Casimir bounds for Ni₄Cr₃ as a vertex-sharing double cubane

Sites 1, 2, 4 are Cr³⁺ (s = 3/2); sites 3, 5, 6, 7 are Ni²⁺ (s = 1). H = Σ J Sᵢ·Sⱼ over 12 bonds (model values, cm⁻¹):
J = 16 on 1–2, 1–4, 2–4
J = 12 on 1–3, 2–3, 3–4, 4–5, 4–6, 4–7, 5–6, 5–7, 6–7
Bound E₀, the lowest of its 5184 energies, by splitting H into solvable pieces.

Bounds are rounded outwards (lower ones down, upper ones up). Gaps, the slack and its shares come from the printed numbers.

If H is a sum of pieces, E₀ is at least the sum of their lowest eigenvalues. S(A) sums the spins on the sites A, so S(A)² = Σ s(s+1) + 2Σ Sᵢ·Sⱼ. Two such spins of sizes a and b, coupled to c (written a ⊗ b → c), have S(A)·S(B) = [c(c+1) − a(a+1) − b(b+1)]/2. Images are under the 12 symmetries generated by (1 2), (6 7) and (5 6).

Minimizing each bond, E₀ ≥ −3×16×(3/2)×(3/2 + 1) − 6×12×1×(3/2 + 1) − 3×12×1×(1 + 1) = −432. That would need S₄·S(1,2,3,5,6,7) = −2×3.75 − 4×2.5 = −17.5, below its minimum −12.

A star is a site with some of its neighbours. A linear program shares the couplings among stars:
  8 S₄·S(1,2,3,5,6,7) ≥ −8×(3/2)×(7 + 1) = −96
  8 S₁·S(2,3,4) ≥ −8×(3/2)×(4 + 1) = −60; likewise S₂·S(1,3,4)
  4 S₃·S(1,2,4) ≥ −4×1×(9/2 + 1) = −22
  4 S₅·S(4,6,7) ≥ −4×1×(7/2 + 1) = −18; likewise S₆·S(4,5,7) and S₇·S(4,5,6)
  2 S₅·S(6,7) ≥ −2×1×(2 + 1) = −6; likewise S₆·S(5,7) and S₇·S(5,6)
Pairs in several pieces get their full J: 2×8 = 16 on 1–2, 1–4; 8 + 4 = 12 on 1–3, 3–4, 4–5; 2×4 + 2×2 = 12 on 5–6 (and pairs equivalent by symmetry). So E₀ ≥ −96 − 2×60 − 22 − 3×18 − 3×6 = −310. No weights do better: ⟨Sᵢ·Sⱼ⟩ = −2.5 on 1–2; −2 on 1–3, 2–3; −3 on 1–4, 2–4; −1.5 on 3–4, 4–5, 4–6, 4–7, 5–6, 5–7, 6–7 obeys all such inequalities at this energy. But it makes S(1,2,3,4)² = 13.25 + 2×(−2.5 − 2×2 − 2×3 − 1.5) = −14.75, below its minimum 0.75.

Adding triangles and tetrahedra:
  6 S(1,2,3,4)² ≥ 6×(1/2)×(3/2) = 4.5
  6 S(4,5,6,7)² ≥ 6×(1/2)×(3/2) = 4.5
  2 S(1,2,4)² ≥ 2×(1/2)×(3/2) = 1.5
Pairs in several pieces get their full J: 12 + 4 = 16 on 1–2, 1–4. Subtract the squares' s(s+1) terms, 30×3.75 + 24×2 = 160.5. So E₀ ≥ 4.5 + 4.5 + 1.5 − 160.5 = −150. Bicliques such as S(1,2)·S(3,4) gain nothing.

S(A)², S(B)² and S(A)·S(B) commute, so mixed pieces are solvable too, bonded or not:
  10 S₄·S(1,2,3,5,6,7) + 2.5 S(1,2,3,5,6,7)² is least at 3/2 ⊗ 3 → 3/2: 10×(−6) + 2.5×12 = −30
  −5 S(1,2,3)·S(5,6,7) + 1.5 S(1,2,3)² + 2.5 S(5,6,7)² is least at 4 ⊗ 3 → 7: −5×12 + 1.5×20 + 2.5×12 = 0
  2 S₄·S(1,2,5,6,7) + 0.5 S(1,2,5,6,7)² is least at 3/2 ⊗ 3 → 3/2: 2×(−6) + 0.5×12 = −6
  −S(1,2)·S(5,6,7) + 0.25 S(1,2)² + 0.5 S(5,6,7)² is least at 3 ⊗ 3 → 6: −9 + 0.25×12 + 0.5×12 = 0
  4 S(1,2)·S(3,4) + 3.25 S(1,2)² + S(3,4)² is least at 2 ⊗ 5/2 → 1/2: 4×(−7) + 3.25×6 + 8.75 = 0.25
Pairs in several pieces get their full J: 6.5 + 5 + 3 + 1 + 0.5 = 16 on 1–2; 5 + 4 + 3 = 12 on 1–3; 10 + 4 + 2 = 16 on 1–4; 5 + 1 − 1 − 5 = 0 on 1–5; 10 + 2 = 12 on 3–4, 4–5; 5 − 5 = 0 on 3–5; 2×5 + 2×1 = 12 on 5–6. Subtract the squares' s(s+1) terms, 17×3.75 + 23×2 = 109.75. So E₀ ≥ −30 − 6 + 0.25 − 109.75 = −145.5.

Any state's mean energy bounds E₀ from above. A collinear state with 2, 4, 5 down frustrates 1–3, 2–4, 4–5, 6–7 and gives −2×36 − 4×18 − 2×12 + 12 + 2×18 + 36 = −84. In a coupled state Sᵢ acts as gᵢS(A) (projection theorem), with g = 1 at first. Joining A to B adds the energy K times the product S(A)·S(B), where K = Σ J gᵢgⱼ over the bonds between them:
  S₆ with S₇, 1 ⊗ 1 → 0: product (0 − 2 − 2)/2 = −2, K = 12, energy −24.
  S₁ with S₂, 3/2 ⊗ 3/2 → 2: product (6 − 3.75 − 3.75)/2 = −0.75, K = 16, energy −12; g scales by 1/2 and 1/2.
  S(1,2) with S₃, 2 ⊗ 1 → 1: product (2 − 6 − 2)/2 = −3, K = 2×12×(1/2) = 12, energy −36; g scales by (6 − 3)/2 = 3/2 and −1/2.
  S(1,2,3) with S₅, 1 ⊗ 1 → 2: product (6 − 2 − 2)/2 = 1, K = 0, energy 0; g scales by 1/2 and 1/2.
  S(1,2,3,5) with S₄, 2 ⊗ 3/2 → 1/2: product (0.75 − 6 − 3.75)/2 = −4.5, K = 2×16×(3/8) + 12×(−1/4) + 12×(1/2) = 15, energy −67.5.
So E₀ ≤ −24 − 12 − 36 − 67.5 = −139.5, with S = 1/2 carried by S(1…5).

method | certified E₀ | relative gap to −140.29
12 bonds | ≥ −432.00 | 208%
+ 81 stars | ≥ −310.00 | 121%
+ 10 triangles and tetrahedra | ≥ −150.00 | 6.9%
+ 6 bicliques | ≥ −150.00 | 6.9%
5 pieces as above | ≥ −145.50 | 3.7%
SDP, ⟨O†O⟩ ≥ 0 for O linear in the spins (8 moments, <0.1 s) | ≥ −157.51 | 12%
SDP, O quadratic (61 moments, <0.1 s) | ≥ −141.20 | 0.65%
collinear | ≤ −84.00 | 40%
coupled | ≤ −139.50 | 0.56%
diagonalization (blocks ≤ 181, <0.1 s) | −140.30 to −140.29 | 0

Uncertified ⟨Sᵢ·Sⱼ⟩, averaged over images, in one of the degenerate ground states (coupled state in brackets): −0.75 (−0.75) on 1–2, −1.48 (−1.50) on 1–3, −1.87 (−1.69) on 1–4, 1.36 (1.13) on 3–4, −0.70 (−0.75) on 4–5, −0.67 (−0.67) on 5–6. The last split's slack, −140.29 + 145.5 = 5.21, divides among its pieces by how far their means in that state (from unrounded correlations) exceed their minima:
piece | mean | minimum | share with images
−5 S(1,2,3)·S(5,6,7) + 1.5 S(1,2,3)² + 2.5 S(5,6,7)² | 3.37 | 0 | 65%
4 S(1,2)·S(3,4) + 3.25 S(1,2)² + S(3,4)² | 1.15 | 0.25 | 17%
−S(1,2)·S(5,6,7) + 0.25 S(1,2)² + 0.5 S(5,6,7)² | 0.78 | 0 | 15%
10 S₄·S(1,2,3,5,6,7) + 2.5 S(1,2,3,5,6,7)² | −29.89 | −30 | 2%
2 S₄·S(1,2,5,6,7) + 0.5 S(1,2,5,6,7)² | −5.945 | −6 | 1%

Diagonalization finds S = 1/2 for the ground state. It puts other total spins, led by 3/2, above −136.55, so at least 3.74 cm⁻¹ higher.